A particle in a polyiamond of 41 triangles

·· ·· ·· ·· ·· ·· ·· ▲A ·· ·· ··
▲B ▼C ▲D ▼E ▲F ▼G ▲H ▼I ▲J ·· ··
▼K ▲L ▼M ▲N ▼O ▲P ▼Q ▲R ▼S ▲T ▼U
▲V ▼W ▲X ▼Y ▲Z ▼a ▲b ▼c ▲d ·· ··
·· ▲e ▼f ▲g ▼h ▲i ▼j ▲k ·· ·· ··
▲l ▼m ·· ▼n ·· ▼o ·· ·· ·· ·· ··

These equilateral triangles of side 1 are joined along their common edges. Bound the lowest eigenvalue λ₁ of the continuum −∇² with hard walls. Then enclose the next levels.

Bounds are rounded outwards (lower ones down, upper ones up), and the tabulated levels μ are rounded down. Gaps and ratios come from the printed bounds.

The area is 41√3/4, so Faber–Krahn gives λ₁ ≥ 1.023. Along the three lattice directions, chord lengths ℓ are at most (6, 5, 5) in N; (5, 5, 5) in Y and Z; (6, 5, 4) in O and P. Each chord costs at least π²/ℓ², |∇ψ|² is 2/3 of the three squared derivatives' sum, and no triangle, listed or not, has a smaller Σ1/ℓ² than the first, so λ₁ ≥ (2π²/3)(1/36 + 1/25 + 1/25) ≥ 0.7091.

Crouzeix–Raviart functions are linear on each triangle and match only at edge midpoints. Their lowest level μ obeys μu = 16u − 4s, where s sums u over the other edges of an edge's two triangles. By Collatz–Wielandt, the largest s/u for any positive u on the 49 inner edges bounds μ from below:

edge | u | s | s/u ≤
AI | 15 | 35 + 20 = 55 | 3.667
BC | 10 | 11 + 25 = 36 | 3.600
BK | 11 | 10 + 31 = 41 | 3.728
CD | 25 | 10 + 31 + 51 = 92 | 3.680
DE | 31 | 25 + 51 + 37 = 113 | 3.646
DM | 51 | 25 + 31 + 56 + 77 = 189 | 3.706
EF | 37 | 31 + 38 + 68 = 137 | 3.703
FG | 38 | 37 + 68 + 36 = 141 | 3.711
FO | 68 | 37 + 38 + 88 + 90 = 253 | 3.721
GH | 36 | 38 + 35 + 59 = 132 | 3.667
HI | 35 | 15 + 36 + 59 + 20 = 130 | 3.715
HQ | 59 | 36 + 35 + 83 + 65 = 219 | 3.712
IJ | 20 | 15 + 35 + 23 = 73 | 3.650
JS | 23 | 20 + 44 + 20 = 84 | 3.653
KL | 31 | 11 + 56 + 47 = 114 | 3.678
LM | 56 | 51 + 31 + 47 + 77 = 206 | 3.679
LW | 47 | 31 + 56 + 29 + 59 = 175 | 3.724
MN | 77 | 51 + 56 + 88 + 92 = 287 | 3.728
NO | 88 | 68 + 77 + 92 + 90 = 327 | 3.716
NY | 92 | 77 + 88 + 83 + 95 = 343 | 3.729
OP | 90 | 68 + 88 + 83 + 95 = 334 | 3.712
PQ | 83 | 59 + 90 + 95 + 65 = 309 | 3.723
Pa | 95 | 90 + 83 + 96 + 84 = 353 | 3.716
QR | 65 | 59 + 83 + 44 + 55 = 241 | 3.708
RS | 44 | 23 + 65 + 55 + 20 = 163 | 3.705
Rc | 55 | 65 + 44 + 62 + 32 = 203 | 3.691
ST | 20 | 23 + 44 + 6 = 73 | 3.650
TU | 6 | 20 | 3.334
VW | 29 | 47 + 59 = 106 | 3.656
WX | 59 | 47 + 29 + 83 + 60 = 219 | 3.712
XY | 83 | 92 + 59 + 60 + 95 = 306 | 3.687
Xf | 60 | 59 + 83 + 32 + 49 = 223 | 3.717
YZ | 95 | 92 + 83 + 96 + 83 = 354 | 3.727
Za | 96 | 95 + 95 + 83 + 84 = 357 | 3.719
Zh | 83 | 95 + 96 + 59 + 59 = 309 | 3.723
ab | 84 | 95 + 96 + 62 + 60 = 313 | 3.727
bc | 62 | 55 + 84 + 60 + 32 = 231 | 3.726
bj | 60 | 84 + 62 + 48 + 29 = 223 | 3.717
cd | 32 | 55 + 62 = 117 | 3.657
ef | 32 | 60 + 10 + 49 = 119 | 3.719
em | 10 | 32 + 3 = 35 | 3.500
fg | 49 | 60 + 32 + 59 + 29 = 180 | 3.674
gh | 59 | 83 + 49 + 29 + 59 = 220 | 3.729
gn | 29 | 49 + 59 = 108 | 3.725
hi | 59 | 83 + 59 + 48 + 29 = 219 | 3.712
ij | 48 | 60 + 59 + 29 + 29 = 177 | 3.688
io | 29 | 59 + 48 = 107 | 3.690
jk | 29 | 60 + 48 = 108 | 3.725
lm | 3 | 10 | 3.334

So μ ≥ 16 − 4×220/59 = 64/59, from gh. Liu's bound 1/λ₁ ≤ 1/μ + (0.1893h)² allows for what such functions miss on triangles of side h. With h = 1 it gives λ₁ ≥ 1.044. From above, take a continuous piecewise linear ψ with these values on the lattice with h = 1/2, where dots lie on the wall:

                                 ·
                               ·   ·
     ·   ·   ·   ·   ·   ·   ·   2   ·
   ·   3   5   7   8   8   7   6   3   ·
 ·   3   7  11  14  15  14  11   7   3   ·   ·   ·
   ·   5  11  16  18  19  16  11   6   2   0   ·
     ·   8  14  18  20  19  14   8   ·   ·   ·
   ·   3   9  14  18  18  15   9   3   ·
 ·   ·   ·   8  13  14  13   8   ·   ·   ·
       ·   3   6   8   8   6   3   ·
     ·   1   ·   3   ·   3   ·   ·   ·
   ·   0   ·   ·   ·   ·   ·
 ·   ·   ·       ·       ·

With Σψ² = 6541 and Σψψ′ = 17869 over neighbouring pairs, λ₁ ≤ 32(19623 − 17869)/(19623 + 17869) ≤ 1.498. On finer meshes, the same two methods give:

h | edges | μ | lower | upper | gap/upper | time
1/2 | 221 | 1.2898 | 1.275 | 1.486 | 14% | 10 ms
1/4 | 934 | 1.3424 | 1.338 | 1.418 | 5.6% | 20 ms
1/8 | 3836 | 1.3632 | 1.362 | 1.394 | 2.3% | 50 ms
1/16 | 15544 | 1.3716 | 1.371 | 1.385 | 1.0% | 1.2 s (also bounding λ₂ to λ₉)

The finest mesh also proves λ₂ ≥ ρ = 3.05. For a normalized trial state u of energy Λ < ρ and a field σ with div σ = −Λu, let η² = ∫|σ − ∇u|². Lehmann–Goerisch gives 1/λ₁ ≤ 1/Λ + ρη²/(Λ²(ρ − Λ)).

degree | triangles | η² | lower | upper Λ | gap/upper | time
2 | 164 | 0.024 | 1.351 | 1.3945 | 3.1% | 10 ms
4 | 164 | 0.0062 | 1.370 | 1.382 | 0.87% | 20 ms
2 | 344, graded | 0.00314 | 1.3747 | 1.3805 | 0.42% | 30 ms
4 | 524, graded | 2.9×10⁻⁵ | 1.377725 | 1.3777781 | 0.0039% | 90 ms

With λ₆ ≥ 7.11 and five trial states of degree 4, the matrix form of the same bound gives:

level | Liu, h = 1/16 | lower | upper | upper over λ₁'s
2 | 3.056 | 3.07033 | 3.07056 | 2.23
3 | 3.613 | 3.62866 | 3.62894 | 2.63
4 | 5.476 | 5.50393 | 5.50491 | 4.00
5 | 5.823 | 5.8471 | 5.8482 | 4.24